Weighted clusters for the spin-1 XXZ model with single-ion anisotropy on a six-coordinated trigonal net, J = (0.4, −1), Δ = 2, D = −1

Spins 1 sit on an infinite six-coordinated trigonal net. Its 3D cell has six sites (A1 to A6), and A2(−1,0,0) is A2 shifted by (−1,0,0) cells. Each cell's 18 bonds form two symmetry classes:
class 1, J₁ = 0.4: A1–A2, A1–A2(−1,0,0), A1–A3, A1–A3(0,1,0), A2–A3, A2–A3(1,1,0), A4–A5, A4–A5(−1,0,0), A4–A6, A4–A6(−1,−1,0), A5–A6, A5–A6(0,−1,0) (making sheets)
class 2, J₂ = −1: A1–A6, A1–A6(−1,−1,−1), A2–A5, A2–A5(0,0,−1), A3–A4, A3–A4(0,−1,−1) (making chains)
H = Σ J (SˣᵢSˣⱼ + SʸᵢSʸⱼ + Δ SᶻᵢSᶻⱼ) + D Σ (Sᶻᵢ)² counts each bond once, with Δ = 2, D = −1 and ħ = 1. Bound the ground-state energy per site, e.

Bounds are rounded outwards (lower ones down, upper ones up), and the levels in the term-by-term sum down. Gaps and percentages come from the printed numbers.

Let t₁, t₂ be the means of ⟨SˣSˣ + SʸSʸ⟩ over each class, z₁, z₂ those of ⟨SᶻSᶻ⟩ over each class and q that of ⟨(Sᶻ)²⟩ over the sites. Then e = 0.8 t₁ − t₂ + 1.6 z₁ − 2z₂ − q. One bond splits by its total Sᶻ, with levels −0.4 ± √0.48, −0.8, −0.4, 0.4, 0.8 in class 1; 1 ± √3, 2, 1, −1, −2 in class 2. (Sᶻ)² is 0 or 1. Term by term, e ≥ −2 × 1.0929 − 2 − 1 = −5.1858.

Any state bounds e from above. These repeat a unit along the given cell vectors, perhaps with commuting or disjoint gates on top, so that interval arithmetic can evaluate them on the infinite lattice.
optimized unit | repeated by | e ≤
six unentangled spins | (1,0,0) (0,1,0) (0,0,1) | −3.5333
three 8-site clusters | (1,2,0) (1,0,0) (0,1,2) | −3.5333
three 6-site clusters joined by six 3-site gates | (1,2,3) (1,0,0) (0,1,0) | −3.5375

For Anderson's cluster bound, spread one cell's total couplings, 4.8 for t₁, −6 for t₂, 9.6 for z₁, −12 for z₂ and −6 for q, over the matching terms in a cluster, to make an operator W. Averaged over its symmetry copies, ⟨W⟩ = 6e in the ground state, so e ≥ λ/6 for its lowest eigenvalue λ. The weights can be tuned, and other terms added with weights that cancel over equivalent places, since neither changes that average. These are five of 37 clusters tried with tuned weights, each the best trade-off of bound and simplicity in its size range, except III, picked as a weaker contrast:
I, a class-1 bond with two of its nine neighbours: A1, A2, A3, A5(0,0,−1)
II, a class-1 bond with three of its nine neighbours: A1, A2, A3, A6, A5(0,0,−1)
III, a square with two of its 14 neighbours: A1, A2, A5, A6, A3(1,1,0), A4(1,1,0)
IV, A1 with its six neighbours: A1, A3, A3(0,1,0), A2, A2(−1,0,0), A6, A6(−1,−1,−1)
V, A1 with its six neighbours and two further sites: A1, A3, A3(0,1,0), A2, A2(−1,0,0), A6, A6(−1,−1,−1), A4, A4(0,0,−1)

The table has certified lower bounds on e, with the number of free weights in brackets. The gap is from a row's best bound to the best trial state's energy, relative to 2.8708, that state's depth below the infinite-temperature energy −2/3.
cluster | sites | bonds by class | equal weights | tuned weights | added pair terms | added three-site terms | gap | seconds
I | 4 | 3+1 | −3.6626 | −3.5810 (7) | −3.5796 (9) | −3.5763 (13) | 1.4% | 0.2
II | 5 | 3+2 | −3.6015 | −3.5731 (10) | −3.5731 (13) | −3.5731 (17) | 1.2% | 0.3
III | 6 | 4+3 | −3.8632 | −3.5854 (6) | −3.5852 (8) | none free | 1.7% | 0.6
IV | 7 | 6+2 | −3.6541 | −3.5630 (7) | −3.5626 (9) | −3.5617 (13) | 0.84% | 1
V | 9 | 8+4 | −3.8480 | −3.5596 (12) | −3.5578 (25) | not run | 0.71% | 22
On V, tuned weights close 93% of the gap from −3.8480 and added pair terms 0.58%. The 5 sites of II beat the 6 of III by 0.0121.

Number the sites of IV from 1 to 7. Each row's terms share its weight evenly.
for | terms | equal weight | mean in a ground state of that W | tuned weight
t₁ | 1–2, 1–3 | 1.6 | −0.017 | 2.22
t₁ | 1–4, 1–5 | 1.6 | −0.017 | 2.21
t₁ | 2–4, 3–5 | 1.6 | −0.773 | 0.37
t₂ | 1–6, 1–7 | −6 | 0.001 | −6
z₁ | 1–2, 1–3 | 3.2 | 0.0001 | 3.17
z₁ | 1–4, 1–5 | 3.2 | 0.0001 | 3.18
z₁ | 2–4, 3–5 | 3.2 | −0.917 | 3.25
z₂ | 1–6, 1–7 | −12 | 0.998 | −12
q | 1 | −6/7 | 0.998 | −10.31
q | 2, 3 | −12/7 | 0.918 | −2.11
q | 4, 5 | −12/7 | 0.918 | −2.1
q | 6, 7 | −12/7 | 1.000 | 8.52
Equal weights let z₁ be −0.917 on 2–4 but 0.0001 on the equivalent 1–2. Tuning gives these two terms the weights 1.63 and 1.59, and both means become −0.331 in a mixture of the tuned W's lowest states. For total Sᶻ = 1, 2, 3, 4, 5, W's lowest levels are −21.3778, −20.8194, −21.3846, −17.2916, −14.9070, and no other sector goes below the least of them. With these rounded weights, interval Cholesky factorization proves W ≥ −21.3846, so e ≥ −3.5641. The table's −3.5630 comes from a separate certificate, with the weights tuned to seven decimals.

The best lower bound is the table's entry for V with added pair terms, whose certificate isn't printed. So −3.5578 ≤ e ≤ −3.5375, which is 0.0042 to 0.0245 below the unentangled state's −3.5333.
uncertified mean | optimum of cluster V | best trial state | difference × coefficient in e
t₁ | −0.0610 | −0.0104 | 0.0405
t₂ | 0.0089 | 0.0000 | 0.0089
z₁ | −0.3312 | −0.3328 | −0.0026
z₂ | 0.9881 | 0.9987 | −0.0212
q | 0.9940 | 0.9993 | −0.0053
The last column adds up to 0.0203, which is cluster V's gap.

Retuning cluster IV, without added terms, at other values of D gives these bounds, beside some of its uncertified means:
D | e ≥ | q
−1.75 | −4.3078 | 0.99
−1.5 | −4.0593 | 0.99
−1.25 | −3.8110 | 0.99
−0.75 | −3.3153 | 0.99
−0.5 | −3.0680 | 0.99
0 | −2.5753 | 0.98
Used as a trial state at another D, the original ground state has energy e + (q)(D + 1), which can't be below that row's bound. Since e ≤ −3.5375, D = 0 gives q ≥ (−2.5753 + 3.5375)/1 ≥ 0.962.